Ground state of 15 particles with the Riesz repulsion 1/r² in a 2D harmonic trap

15 identical classical particles move in 2 dimensions, each with the energy U = ρ²/2 at distance ρ from the centre. Each of the 105 pairs adds v = 1/r², with r the straight-line distance. Enclose the lowest energy E₀ over all configurations.

Bounds, including the cost of any other n, are rounded outwards (lower ones down, upper ones up). Gaps come from the printed bounds.

The tangent in r² at r = 2.35 gives v ≥ 0.36215 − 0.03279r² (rounded outwards). As Σ_pairs r² ≤ 15 Σρ², each particle is left with U − 0.49185ρ² ≥ 0, and E₀ ≥ 38.0. A regular 15-gon at ρ = 2.08 has the distances 0.865, 1.692, 2.445, 3.091, 3.603, 3.956, 4.137. Unrounded, they give v = 1.34, 0.349, 0.167, 0.105, 0.0770, 0.0639, 0.0584, with U = 2.1632, so E₀ ≤ 64.9.

The best of 600 numerical descents (5 mirror lines), with its particles grouped by ρ, and with distances and energies from the unrounded positions:
particles | ρ | azimuths φ (°) | nearest r | ΣU | Σv within
5 | 0.974 | 36 108 180 252 324 | 1.145 | 2.373 | 5.268
10 | 2.11 to 2.28 | 0 36 72 108 144 180 216 252 288 324 | 1.31 to 1.37 | 24.206 | 8.466
Pairs between rows add 12.845. The total, verified and rounded up, gives E₀ ≤ 53.158.

Let K(x, x′) = Σ_m K_m(ρ, ρ′) cos m(φ − φ′). If each K_m is a positive semidefinite form in a few functions of ρ, then Σ_ij K, with i = j included, is a sum of squares. Subtracting it and sharing the one-body terms among the pairs gives E₀ ≥ 105 min [v − 2K(x, x′) + W(x) + W(x′)] with W = [U − K(x, x)]/14. With functions adapted to the trial configuration above, a semidefinite program picks K at sampled positions, and the minimum is then bounded rigorously on small cells, and far out by the growth of U. Its dual, the relaxed optimum, is a pair distribution that no configuration need have. The table gives its (uncertified) particle count and mean ρ in zones cut midway between the rows above. Gaps are relative to 15a|v′(a)| = 17.5, with a = 1.31 the median nearest distance.
functions for m = 0, 1, … | relaxed optimum | lower bound | gap | seconds
3 1 1 1 | 11.61 at 1.19, 3.39 at 2.51 | 43.1 | 57% | 5.5
4 2 2 1 1 1 | 2.82 at 0.61, 12.18 at 1.89 | 49.26 | 22% | 5.4
5 3 3 3 2 2 1 1 1 | 6.08 at 1.06, 8.92 at 2.23 | 52.395 | 4.4% | 5.7
7 5 5 4 4 3 3 2 2 2 1 1 1 | 5.47 at 1, 9.53 at 2.22 | 53.087 | 0.41% | 11
9 7 7 6 6 5 5 5 4 4 3 3 2 2 2 1 1 1 | 5.05 at 0.97, 9.95 at 2.2 | 53.140 | 0.10% | 24

A harmonic costs nothing on a thin ring where its own sum vanishes. On the trial's largest row, the unrounded angles give Σ_ij cos m(φ − φ′) = 0, 0, 0, 0, 0, 0, 0, 0, 0, 100, 0, 0, 0, 0 for m = 1 to 14. Most of the best kernel's gap of 0.018 is lost in passing from sampled positions to whole cells.

The number n of particles with ρ < 1.5625 is 5 in the trial and 5.05 in the best kernel's relaxed optimum. Once n is fixed, pairs with two, one or no particles there can have separate minima. For n = 5 a new kernel gives 10 × 0.50431 + 50 × 0.506165 + 45 × 0.506526 ≥ 53.145. One more kernel is made for n = 0 to 4 together and one for n = 6 to 15 together (55 s in all), and each n takes the best bound from any kernel, the earlier ones included:
n | E, at least
0 to 2 | 53.457
3 | 53.348
4 | 53.227
5 | 53.145
6 | 53.179
7 | 53.240
8 to 15 | 53.301
Every ground state thus has n = 5, and any other n costs at least 0.021 more. In all, 53.145 ≤ E₀ ≤ 53.158, a gap of 0.074% against the tangent's 87%.